Sharing the kinetic energy among the terms of the potential 0.25 ln r + √r

In the continuum in three dimensions, H = −∇² + V(r) (ħ = 1, mass ½), with V(r) = 0.25 ln r + √r. Bound the lowest level E for ℓ = 0, ℓ = 2 and ℓ = 4 by splitting H into two one-term problems. Errors, in brackets, are relative to the kinetic energy.

Bounds are rounded outwards (lower ones down, upper ones up), and the scaled levels ε are rounded down. Errors come from the printed numbers.

Give each term a share x of T = −∇². The lowest level of a sum is at least the sum of the lowest levels, which by scaling are 0.25[ε − ½ ln(0.25/x)] for 0.25 ln r and x^(1/5) ε for √r. Each ε is the level for coefficients of unit size. It depends on λ, where the centrifugal term is (λ² − ¼)/r². Validated node counts bound ε from below. The best shares make ⟨T⟩ equal in the pieces' own ground states. Next, λ²/r² can have its own shares y, so that a piece's kinetic part is proportional to x(−d²/dr² − 1/(4r²)) + yλ²/r², and its own λ is λ√(y/x). The best y make the pieces agree on ⟨1/r²⟩ too. Moments are uncertified, as is a piece's slack, which is its energy in the true state minus its lowest level. Errors are measured from the middle of the true level's interval.

For ℓ = 0, λ = 0.5, and the true level has 1.992793 < E < 1.992794, ⟨T⟩ ≈ 0.470 and ⟨1/r²⟩ ≈ 0.727. With ε = 1.04433 and 1.83339, equal shares give 0.3477 + 1.5961, or E ≥ 1.943 (11%), and ⟨T⟩ ≈ 0.250 and 0.638. Shares 0.266 and 0.734 give 0.268837 + 1.723432, or E ≥ 1.99226 (0.11%), with ⟨T⟩ ≈ 0.470 and 0.470, and ⟨1/r²⟩ ≈ 0.764 and 0.715. With both kinds of share:
term | x | y | own λ | ε | level | ⟨1/r²⟩ | share of slack
0.25 ln r | 0.25 | 0.293 | 0.54129 | 1.07736 | 0.269340 | 0.727 | 75%
√r | 0.75 | 0.707 | 0.48546 | 1.82525 | 1.723196 | 0.728 | 25%
This sums to E ≥ 1.99253 (0.056%), so y removes 51% of the error. The radial function exp(−½(r/b)²) has ⟨H⟩ ≈ 1.5/b² + 0.00456125 + 0.25 ln b + 1.03705√b. At b = 1.78 that is 0.4734 + 0.1487 + 1.3836, so E ≤ 2.006 (2.8%). The radial function exp(−½(r/b)^1.6) has ⟨H⟩ ≈ 0.977966/b² + 0.0529438 + 0.25 ln b + 1.1478164√b. At b = 1.44 that is 0.471627 + 0.144105 + 1.377380, so E ≤ 1.99312 (0.069%).

For ℓ = 2, λ = 2.5, and the true level has 3.0172694 < E < 3.0172695, ⟨T⟩ ≈ 0.634 and ⟨1/r²⟩ ≈ 0.0772. With ε = 2.0133 and 2.65756, equal shares give 0.5900 + 2.3135, or E ≥ 2.903 (18%), and ⟨T⟩ ≈ 0.250 and 0.925. Shares 0.197 and 0.803 give 0.473543 + 2.543467, or E ≥ 3.01701 (0.041%), with ⟨T⟩ ≈ 0.635 and 0.633, and ⟨1/r²⟩ ≈ 0.0789 and 0.0768. With both kinds of share:
term | x | y | own λ | ε | level | ⟨1/r²⟩
0.25 ln r | 0.17 | 0.206 | 2.7520 | 2.08875 | 0.4739797 | 0.0771
√r | 0.83 | 0.794 | 2.4452 | 2.63981 | 2.5432455 | 0.0772
This sums to E ≥ 3.017225 (0.0070%), so y removes 83% of the error. The radial function r² exp(−½(r/b)^1.6) has ⟨H⟩ ≈ 1.8958241/b² + 0.2120764 + 0.25 ln b + 1.547073√b. At b = 1.73 that is 0.633441 + 0.349107 + 2.034857, so E ≤ 3.01741 (0.022%).

For ℓ = 4, λ = 4.5, and the true level has 3.6710765 < E < 3.6710766, ⟨T⟩ ≈ 0.744 and ⟨1/r²⟩ ≈ 0.0313. With ε = 2.49711 and 3.21233, equal shares give 0.7109 + 2.7965, or E ≥ 3.507 (22%), and ⟨T⟩ ≈ 0.250 and 1.12. Shares 0.168 and 0.832 give 0.574590 + 3.096313, or E ≥ 3.67090 (0.024%), with ⟨T⟩ ≈ 0.744 and 0.744, and ⟨1/r²⟩ ≈ 0.0317 and 0.0312. With both kinds of share:
term | x | y | own λ | ε | level | ⟨1/r²⟩
0.25 ln r | 0.14 | 0.173 | 5.0023 | 2.58912 | 0.5748027 | 0.0312
√r | 0.86 | 0.827 | 4.4128 | 3.19107 | 3.0962500 | 0.0313
This sums to E ≥ 3.671052 (0.0033%), so y removes 86% of the error. The radial function r⁴ exp(−½(r/b)^1.6) has ⟨H⟩ ≈ 2.680944/b² + 0.2895945 + 0.25 ln b + 1.79806547√b. At b = 1.9 that is 0.7426438 + 0.4500580 + 2.4784622, so E ≤ 3.671164 (0.012%).